Testing nine moments of two boson modes

The a are boson annihilation operators. Does any state have these means?
  (a) ⟨a₂⟩ = −0.28, ⟨a₁a₂⟩ = 0.12, ⟨a₁²a₂⟩ = −0.2, ⟨a₁†a₁⟩ = 0.6, ⟨a₂†a₂⟩ = 0.56, ⟨a₁†a₁a₂⟩ = 0.12, ⟨a₂†a₁a₂⟩ = −0.08, ⟨a₂†a₁²a₂⟩ = −0.1, ⟨a₁†a₂†a₁a₂⟩ = 0.04
  (b) ⟨a₂⟩ = −0.2, ⟨a₁a₂⟩ = −0.1, ⟨a₁²a₂⟩ = −0.3, ⟨a₁†a₁⟩ = 0.6, ⟨a₂†a₂⟩ = 0.6, ⟨a₁†a₁a₂⟩ = 0.2, ⟨a₂†a₁a₂⟩ = 0.3, ⟨a₂†a₁²a₂⟩ = −0.4, ⟨a₁†a₂†a₁a₂⟩ = 0.4
  (c) ⟨a₂⟩ = 0.2, ⟨a₁a₂⟩ = −0.3, ⟨a₁²a₂⟩ = −0.6, ⟨a₁†a₁⟩ = 0.3, ⟨a₂†a₂⟩ = 1.1, ⟨a₁†a₁a₂⟩ = 0.2, ⟨a₂†a₁a₂⟩ = 0.5, ⟨a₂†a₁²a₂⟩ = −0.3, ⟨a₁†a₂†a₁a₂⟩ = 0.4
  (d) ⟨a₂⟩ = 0.2, ⟨a₁a₂⟩ = 0.15, ⟨a₁²a₂⟩ = 0, ⟨a₁†a₁⟩ = 0.9, ⟨a₂†a₂⟩ = 0.1, ⟨a₁†a₁a₂⟩ = 0.05, ⟨a₂†a₁a₂⟩ = 0.05, ⟨a₂†a₁²a₂⟩ = 0, ⟨a₁†a₂†a₁a₂⟩ = 0.05

(a) For A = x₁·a₁† + x₂·a₂ + x₃·a₁†a₂ + x₄·a₁a₂ with real x, every state has ⟨A†A⟩ = xᵀMx ≥ 0. Here Mᵢⱼ is the real part of ⟨Oᵢ†Oⱼ⟩, for the operators O in A. The given means are real, so the adjoint of each operator has the same mean:
  M₁₁ = 1 + ⟨a₁†a₁⟩; M₁₂ = ⟨a₁a₂⟩; M₁₃ = ⟨a₂⟩ + ⟨a₁†a₁a₂⟩; M₁₄ = ⟨a₁²a₂⟩
  M₂₂ = ⟨a₂†a₂⟩; M₂₃ = ⟨a₂†a₁a₂⟩; M₂₄ = ⟨a₂†a₁a₂⟩
  M₃₃ = ⟨a₂†a₂⟩ + ⟨a₁†a₂†a₁a₂⟩; M₃₄ = ⟨a₂†a₁²a₂⟩
  M₄₄ = ⟨a₁†a₂†a₁a₂⟩
With the given numbers, M = [[1.6, 0.12, −0.16, −0.2], [0.12, 0.56, −0.08, −0.08], [−0.16, −0.08, 0.6, −0.1], [−0.2, −0.08, −0.1, 0.04]]. No principal 2 × 2 minor is negative. Completing squares,
  50xᵀMx = (1/2)(−10x₁ − 4x₂ − 5x₃ + 2x₄)² + (1/5)(−7x₁ + 10x₂ − 7x₃)² + (1/770)(−428x₁ + 77x₃)² − (16763/77)x₁².

The squared forms are independent, so a negative coefficient makes xᵀMx negative for some x, and no state has these means. For example, A = a₁† + a₂ + 5a₁a₂ + a₁†a₂ demands 1 + 2⟨a₂⟩ + 2⟨a₁a₂⟩ + ⟨a₁†a₁⟩ + 2⟨a₂†a₂⟩ + 12⟨a₂†a₁a₂⟩ + 10⟨a₁²a₂⟩ + 2⟨a₁†a₁a₂⟩ + 10⟨a₂†a₁²a₂⟩ + 26⟨a₁†a₂†a₁a₂⟩ ≥ 0, but 1 + 2·(−0.28) + 2·0.12 + 0.6 + 2·0.56 + 12·(−0.08) + 10·(−0.2) + 2·0.12 + 10·(−0.1) + 26·0.04 = −0.28.

(b) With the given numbers, M = [[1.6, −0.1, 0, −0.3], [−0.1, 0.6, 0.3, 0.3], [0, 0.3, 1, −0.4], [−0.3, 0.3, −0.4, 0.4]]. Completing squares,
  10xᵀMx = (1/10)(3x₂ + 10x₃ − 4x₄)² + (3/20)(−5x₁ + 7x₂ + 4x₄)² + (1/196)(49x₁ + 17x₂)² − (365/98)x₂².

No state has these means: A = a₂ − 2a₁a₂ − a₁†a₂ demands 2⟨a₂†a₂⟩ − 6⟨a₂†a₁a₂⟩ + 4⟨a₂†a₁²a₂⟩ + 5⟨a₁†a₂†a₁a₂⟩ ≥ 0, but 2·0.6 − 6·0.3 + 4·(−0.4) + 5·0.4 = −0.2.

(c) With the given numbers, M = [[1.3, −0.3, 0.4, −0.6], [−0.3, 1.1, 0.5, 0.5], [0.4, 0.5, 1.5, −0.3], [−0.6, 0.5, −0.3, 0.4]]. Completing squares,
  10xᵀMx = (1/4)(−6x₁ + 5x₂ − 3x₃ + 4x₄)² + (1/16)(8x₁ + 9x₂ − x₃)² + (1/3248)(149x₂ + 203x₃)² − (1451/203)x₂².

No state has these means: A = a₁† − a₂ + 3a₁a₂ + a₁†a₂ demands 1 + 2⟨a₂⟩ − 2⟨a₁a₂⟩ + ⟨a₁†a₁⟩ + 2⟨a₂†a₂⟩ − 8⟨a₂†a₁a₂⟩ + 6⟨a₁²a₂⟩ + 2⟨a₁†a₁a₂⟩ + 6⟨a₂†a₁²a₂⟩ + 10⟨a₁†a₂†a₁a₂⟩ ≥ 0, but 1 + 2·0.2 − 2·(−0.3) + 0.3 + 2·1.1 − 8·0.5 + 6·(−0.6) + 2·0.2 + 6·(−0.3) + 10·0.4 = −0.5.

(d) With the given numbers, M = [[1.9, 0.15, 0.25, 0], [0.15, 0.1, 0.05, 0.05], [0.25, 0.05, 0.15, 0], [0, 0.05, 0, 0.05]]. Completing squares,
  20xᵀMx = (x₂ + x₄)² + (3x₁ + x₂ + x₃)² + 2(x₁ + x₃)² + 27x₁².

No square has a negative coefficient, which proves nothing by itself. But the means are those of (3 + a₁† + a₂† + a₁†a₂† − 2a₁†²)|0⟩, of squared norm 20.